Stability against breakup of charges (+2, −1, −1, +2, −1) of masses (∞, 3, 3, 1, 1)

Five point charges move in continuous three-dimensional space, with H = Σ pᵢ²/2mᵢ + Σᵢ<ⱼ qᵢqⱼ/rᵢⱼ and ħ = 1. Particles 1 to 5 have charges +2, −1, −1, +2, −1 and masses ∞, 3, 3, 1, 1. E is the bottom of the spectrum, with identical particles symmetric in space. Labels such as 12 name groups of particles. Is there a bound state, and by how much?

All bounds are rounded outwards (lower ones down, upper ones up). Percentages come from the printed numbers and, except the first trial function's, are rounded down.

By the HVZ theorem the continuum starts at the lowest breakup into two fragments. A trial energy proves binding only against lower bounds on those. A fragment with no attraction counts as 0, and a pair with attraction −g/r and ν = 1/mᵢ + 1/mⱼ has −g²/(2ν). Triples are bounded below by a verified local energy (Barta) or by their pairs, and quadruples by a splitting into triples. Upper bounds come from Gaussians or from their own breakups. Rounded outwards:
12, 13: g = 2, ν = 1/3, energy −6
15: g = 2, ν = 1, energy −2
24, 34: g = 2, ν = 4/3, energy −1.5
45: g = 2, ν = 2, energy −1
123: [−8.731360, −8.711162], at least 45% below its pair 12
124, 134: [−6.009520, −6.000000], not shown to be below its pair 12
125, 135: [−6.577280, −6.561390], at least 9.3% below its pair 12
145: [−2.004200, −2.000000], not shown to be below its pair 15
234: [−2.319640, −2.314832], at least 54% below its pair 24
245, 345: [−1.918420, −1.914136], at least 27% below its pair 24
1234: [−8.931281, −8.711162]
1235: [−8.815001, −8.711162]
1245, 1345: [−7.016403, −7.000000]
2345: [−2.394271, −2.314832]

The breakups, up to symmetry, are:
fragments | their charges | energy
123 + 45 | 0, +1 | [−9.731360, −9.711162]
1235 + 4 | −1, +2 | [−8.815001, −8.711162]
1234 + 5 | +2, −1 | [−8.931281, −8.711162]
125 + 34 | 0, +1 | [−8.077280, −8.061390]
245 + 13 | 0, +1 | [−7.918420, −7.914136]
1245 + 3 | +2, −1 | [−7.016403, −7.000000]
124 + 35 | +3, −2 | [−6.009520, −6.000000]
234 + 15 | 0, +1 | [−4.319640, −4.314832]
2345 + 1 | −1, +2 | [−2.394271, −2.314832]
145 + 23 | +3, −2 | [−2.004200, −2.000000]
235 + 14 | −3, +4 | 0
The lowest is 123 + 45.

A first trial function is exp(−Σ aᵢⱼrᵢⱼ²), with a₁₂ = a₁₃ = 6.9, a₁₅ = 0.0076, a₂₄ = a₃₄ = 0.0043, a₄₅ = 0.28 and the rest zero. Its kinetic energy is (3/2)Σaν ≈ (3/2)(2 × 6.9 × 1/3 + 0.0076 × 1 + 2 × 0.0043 × 4/3 + 0.28 × 2) ≈ 7.77. Each ⟨1/r⟩ is √(8/(πΩ)), where Ω is the pair's resistance in a network of conductances aᵢⱼ: Ω₁₂ = Ω₁₃ = 0.1449, Ω₁₄ = 62.52, Ω₁₅ = 62.74, Ω₂₃ = 0.2897, Ω₂₄ = Ω₃₄ = 62.59, Ω₂₅ = Ω₃₅ = 62.81, Ω₄₅ = 3.521. The potential energy is −4 × 4.192 + 4 × 0.2018 − 2 × 0.2015 + 2.965 − 4 × 0.2017 + 2 × 0.2014 − 2 × 0.8504 ≈ −15.50. The total, about −7.73, is 21% short of −9.731360.

Sums of such Gaussians, symmetrized and with every aᵢⱼ locally optimized as a random search adds terms, under a growing cap on their widths, give in ball arithmetic the upper bounds U. Margins are relative, and rounded down.
Gaussians | U | margin below −9.731360 | below −9.711162 (no proof) | seconds
1 | −8.5577 | −12.1% | −11.9% | 0.08
4 | −9.5396 | −1.98% | −1.77% | 0.4
12 | −9.6837 | −0.490% | −0.283% | 1.2
35 | −9.709392 | −0.226% | −0.0183% | 2.7
100 | −9.711066 | −0.209% | −9.89×10⁻⁴% | 5.7
300 | −9.711125 | −0.208% | −3.82×10⁻⁴% | 26

The best U stays 3.7×10⁻⁵ above the fragments' upper bound, with ⟨r₂₄⟩ = 100 in the last trial state. So no binding is found, though these bounds don't exclude it. A separate splitting of H into triples gives E ≥ −10.740, so the binding energy is at most 1.03.